First hole band in a continuum model of MoTe₂/WSe₂ at 1°

Take a moiré period of 4.9 nm and a mass of 0.6 mₑ, rounded so that a wave p = (h, j), in reciprocal vectors 60° apart, costs 139|p|² = 139(h² + hj + j²) meV. Summing over g = (1, 0), (−1, 1), (0, −1), and with illustrative couplings, one valley's holes see −22 Σ cos(g·r + 55°). K is (1/3, 1/3). With bands E₁(k) ≤ E₂(k) ≤ …, bound the first one's width W and the gap Δ = min E₂ − max E₁.

Bounds not marked as approximate are rounded outwards (lower ones down, upper ones up), scaled squared distances up and margins down. Percentages and bounds on W and Δ come from the printed numbers.

The potential is at least −37.9, so H ≥ 139|p|² − 37.9. Using that on the waves beyond a cutoff, in the Schur complement, gives a lower matrix to set against Ritz's. At Γ and ±K, combine each wave with its turns by 120°, which takes (1, 0) to (−1, 1), and by 240°, weighted by 1, ωᵐ and ω²ᵐ, with ω = exp(2πi/3). H conserves this rotation index m, and the waves with |p|² ≤ 1/3 give these small matrices:

k | m | diagonal entry | lowest level ≤ | with more waves
Γ | 0 | 0 | 0 | [−4.5, −4.4]
Γ | 1 | – | – | [127.3, 127.4]
Γ | 2 | – | – | [127.3, 127.4]
K | 0 | 139/3 − 22 cos 55° ≈ 33.71 | 33.8 | [31.9, 32.0]
K | 1 | 139/3 − 22 cos 175° ≈ 68.25 | 68.3 | [63.6, 63.7]
K | 2 | 139/3 − 22 cos 295° ≈ 37.04 | 37.1 | [35.7, 35.8]

Time reversal gives −K the levels of K, with m = 1 and 2 exchanged. In the whole zone |k| ≤ 1/√3, and one lower matrix serves for all levels below 118 if the omitted waves lie higher:

waves | omitted waves at least | upper − lower for E₁ and E₂ at the corners
13 | 139(√4 − 1/√3)² − 37.9 ≈ 243 | up to about 0.97
19 | 139(√7 − 1/√3)² − 37.9 ≈ 557 | up to about 0.0032

The symmetry k → −k, the rotations and a mirror with complex conjugation leave 1/12 of the zone, a triangle with corners Γ = (0, 0), M = (1/2, 0) and K = (1/3, 1/3). Cut it into cells, and let μ ≤ E₁ be the lower matrix's least eigenvalue. For any point c, μ − 139|k − c|² is concave in k, so its least value at the corners bounds the whole cell. With rounded entries, four triangles give E₁ ≥ −4.6:

corners | μ there | c | 139 × squared distance to c | least difference
Γ, (1/4, 0), (1/12, 1/12) | −4.5, 3.7, −1.8 | (0.01, 0) | 0.1, 8.1, 2.6 | −4.6
(1/12, 1/12), (1/4, 0), (1/6, 1/6) | −1.8, 3.7, 6.4 | (1/12, 1/12) | 0, 2.9, 2.9 | −1.8
(1/6, 1/6), M, K | 6.4, 22.1, 31.9 | (1/6, 1/6) | 0, 11.6, 11.6 | 6.4
(1/4, 0), M, (1/6, 1/6) | 3.7, 22.1, 6.4 | (0.25, 0.01) | 0.1, 8.4, 2.6 | 3.6

From above, freeze each cell's lowest state at its centre. Its energy is convex in k, so the corners prove E₁ ≤ 36.1:

corners | frozen state's energy there
Γ, M, (1/6, 1/6) | −3.7, 28.6, 6.6
(1/6, 1/6), (1/3, 1/12), (1/4, 1/4) | 6.7, 14.4, 19.6
(1/4, 1/4), (1/3, 1/12), K | 19.6, 14.9, 36.1
(1/3, 1/12), M, K | 16.5, 23.9, 34.9

E₂ is bounded from below like E₁, after adding to the lower matrix a large multiple of the projector on the centre's lowest state, which has rank one. Conversely, E₁ ≤ −4.450 at Γ, E₁ ≥ 31.910 at K and E₂ ≤ 35.706 at K, so Δ ≤ 3.796 and W ≥ 36.360. The slack is the distance to that, as a share of it. Now bisect the worst cell repeatedly, each half keeping its parent's bound if that is better. Here the corner values and distances aren't rounded.

triangles, at most | min E₁ ≥ | max E₁ ≤ | min E₂ ≥ | W ≤ | slack | time
4 | −4.5 | 36.1 | 32.1 | 40.6 | 12% | 64 ms
16 | −4.46 | 32.43 | 34.78 | 36.89 | 1.5% | 0.2 s
64 | −4.459 | 31.913 | 35.705 | 36.372 | 0.033% | 0.9 s

So 36.360 ≤ W ≤ 36.372 and 3.792 ≤ Δ ≤ 3.796 meV. The band is isolated, with Δ/W ≥ 0.10, and has m = 0, 0 and 0 at Γ, K and −K.

As the amplitude varies from its 22 meV, these are the lowest state's m and the least margin by which it lies below the next:

amplitude | Γ | K | −K
2 | 0, by 137 | 0, by 0.30 | 0, by 0.30
6 | 0, by 133 | 0, by 0.94 | 0, by 0.94
20 | 0, by 122 | 0, by 3.4 | 0, by 3.4
60 | 0, by 103 | 0, by 12 | 0, by 12